A trapped electron with 28 nuclei, in a field

An electron spin 1/2 has H = 100 Sᶻ + Σ A S·I (model values, MHz) with 6 × ¹⁹F (I = 1/2, A = 30), 6 × ³⁵Cl (I = 3/2, A = 6), 8 × ¹⁹F (I = 1/2, A = 4) and 8 × ²³Na (I = 3/2, A = 3). Bound the lowest energy E at M = Sᶻ + Σ Iᶻ = −23/2, −1/2 and 39/2.

Bounds are rounded outwards (lower ones down, upper ones up), and the pieces' minima and the coefficients in Hψ/ψ are rounded down. Gains and percentages come from the printed bounds.

A star of bonds has no sign problem, so by Perron–Frobenius each group's total spin K is maximal in the lowest state, K = (3, 9, 4, 12). Give each a piece A S·K + βSᶻ − μm, with m = Sᶻ + Kᶻ. These sum to H − μM if Σβ = 100 + 3μ, and then E ≥ μM + the sum of their minima. Their lower Breit–Rabi levels are −A/4 − μm − ½√(A²(K+½)² + 2Aβm + β²), or AK/2 ± β/2 − μm in the stretched states m = ±(K+½). With μ = 0, β = (85, 4, 11, 0) gives E ≥ −95.535 − 31.803 − 14.721 − 19.500 = −161.559 at every M.

Barta's bound is E ≥ min Hψ/ψ for any ψ > 0, with the off-diagonal elements made negative. View a group as 2K qubits with n up, and take ψ = Π zⁿ. To the diagonal energy, flip-flops add −Σ|A|z(2K − n)/2 with the electron up, and −Σ|A|n/(2z) with it down.

M = −23/2. The basis state Sᶻ = −1/2, Kᶻ = (3, 2, −4, −12) gives E ≤ −(100 + 30×3 + 6×2 − 4×4 − 3×12)/2 = −75. With μ = −1.7 the minima are:
  A = 30, β = 12, at m = 1/2: −7.5 + 0.85 − ½√(105² + 360 + 12²) ≥ −60.337
  A = 6, β = 33, at m = −5/2: −1.5 − 4.25 − ½√(57² − 990 + 33²) ≥ −34.681
  A = 4, β = 14.9, at m = −3/2: −1 − 2.55 − ½√(18² − 178.8 + 14.9²) ≥ −13.132
  A = 3, β = 35, at m = −15/2: −0.75 − 12.75 − ½√(37.5² − 1575 + 35²) ≥ −29.750
So E ≥ −60.337 − 34.681 − 13.132 − 29.750 + 19.55 = −118.35. With z = (1.2, 0.86, 0.45, 0.3), Hψ/ψ is at least:
  electron up, Σn = 16: −220.44 + 33n₁ + 5.58n₂ + 2.9n₃ + 1.95n₄, least at (0, 0, 0, 16): −189.24
  electron down, Σn = 17: 48 − 27.5n₁ − 6.489n₂ − 6.445n₃ − 6.5n₄, least at (6, 0, 0, 11): −188.5
So E ≥ −189.24 by Barta. Diagonalizing 1323 states certifies [−106.652, −106.651], with ⟨Kᶻ⟩ ≈ (1.00, −1.98, −2.04, −8.28).

M = −1/2. The basis state Sᶻ = −1/2, Kᶻ = (3, 9, 0, −12) gives E ≤ −(100 + 30×3 + 6×9 − 3×12)/2 = −104. With μ = −1.3 the minima are:
  A = 30, β = 10, at m = 5/2: −7.5 + 3.25 − ½√(105² + 1500 + 10²) ≥ −60.431
  A = 6, β = 31, at m = 5/2: −1.5 + 3.25 − ½√(57² + 930 + 31²) ≥ −34.097
  A = 4, β = 15.1, at m = −1/2: −1 − 0.65 − ½√(18² − 60.4 + 15.1²) ≥ −12.737
  A = 3, β = 40, at m = −7/2: −0.75 − 4.55 − ½√(37.5² − 840 + 40²) ≥ −28.572
So E ≥ −60.431 − 34.097 − 12.737 − 28.572 + 0.65 = −135.187. With z = (1.4, 1.4, 1.2, 1), Hψ/ψ is at least:
  electron up, Σn = 27: −304.8 + 36n₁ + 7.2n₂ + 4.4n₃ + 3n₄, least at (0, 0, 3, 24): −219.6
  electron down, Σn = 28: 48 − 25.715n₁ − 5.143n₂ − 3.667n₃ − 3n₄, least at (6, 18, 4, 0): −213.532
So E ≥ −219.6 by Barta. Diagonalizing 2309 states certifies [−123.486, −123.485], with ⟨Kᶻ⟩ ≈ (1.85, 2.41, −0.20, −4.25).

M = 39/2. The basis state Sᶻ = −1/2, Kᶻ = (3, 9, 4, 4) gives E ≤ −(100 + 30×3 + 6×9 + 4×4 + 3×4)/2 = −136. With μ = −0.8 the minima are:
  A = 30, β = 36, at m = 5/2: −7.5 + 2 − ½√(105² + 5400 + 36²) ≥ −72.061
  A = 6, β = 19, at m = 13/2: −1.5 + 5.2 − ½√(57² + 1482 + 19²) ≥ −31.980
  A = 4, β = 10.6, at m = 7/2: −1 + 2.8 − ½√(18² + 296.8 + 10.6²) ≥ −11.739
  A = 3, β = 32, at m = 13/2: −0.75 + 5.2 − ½√(37.5² + 1248 + 32²) ≥ −25.875
So E ≥ −72.061 − 31.980 − 11.739 − 25.875 − 15.6 = −157.255. With z = (2.1, 6, 9.4, 13), Hψ/ψ is at least:
  electron up, Σn = 47: −1179.4 + 46.5n₁ + 21n₂ + 20.8n₃ + 21n₄, least at (0, 18, 8, 21): −194
  electron down, Σn = 48: 48 − 22.143n₁ − 3.5n₂ − 2.213n₃ − 1.616n₄, least at (6, 18, 8, 16): −191.418
So E ≥ −194 by Barta. Diagonalizing 370 states certifies [−146.113, −146.112], with ⟨Kᶻ⟩ ≈ (2.73, 7.60, 2.99, 6.62).

Each bound's distance from the upper end of E's enclosure, relative to that end's gain below the basis state. The last two bounds optimize a log ψ that is quadratic in the n's:
M | gain | pieces | Barta | quadratic, lower | quadratic, upper
−23/2 | 31.651 | 37% | 261% | −109.55 (9.2%) | −106.614 (0.12%)
−1/2 | 19.485 | 60% | 493% | −127.58 (21%) | −123.413 (0.37%)
39/2 | 10.112 | 110% | 474% | −150.12 (40%) | −146.030 (0.81%)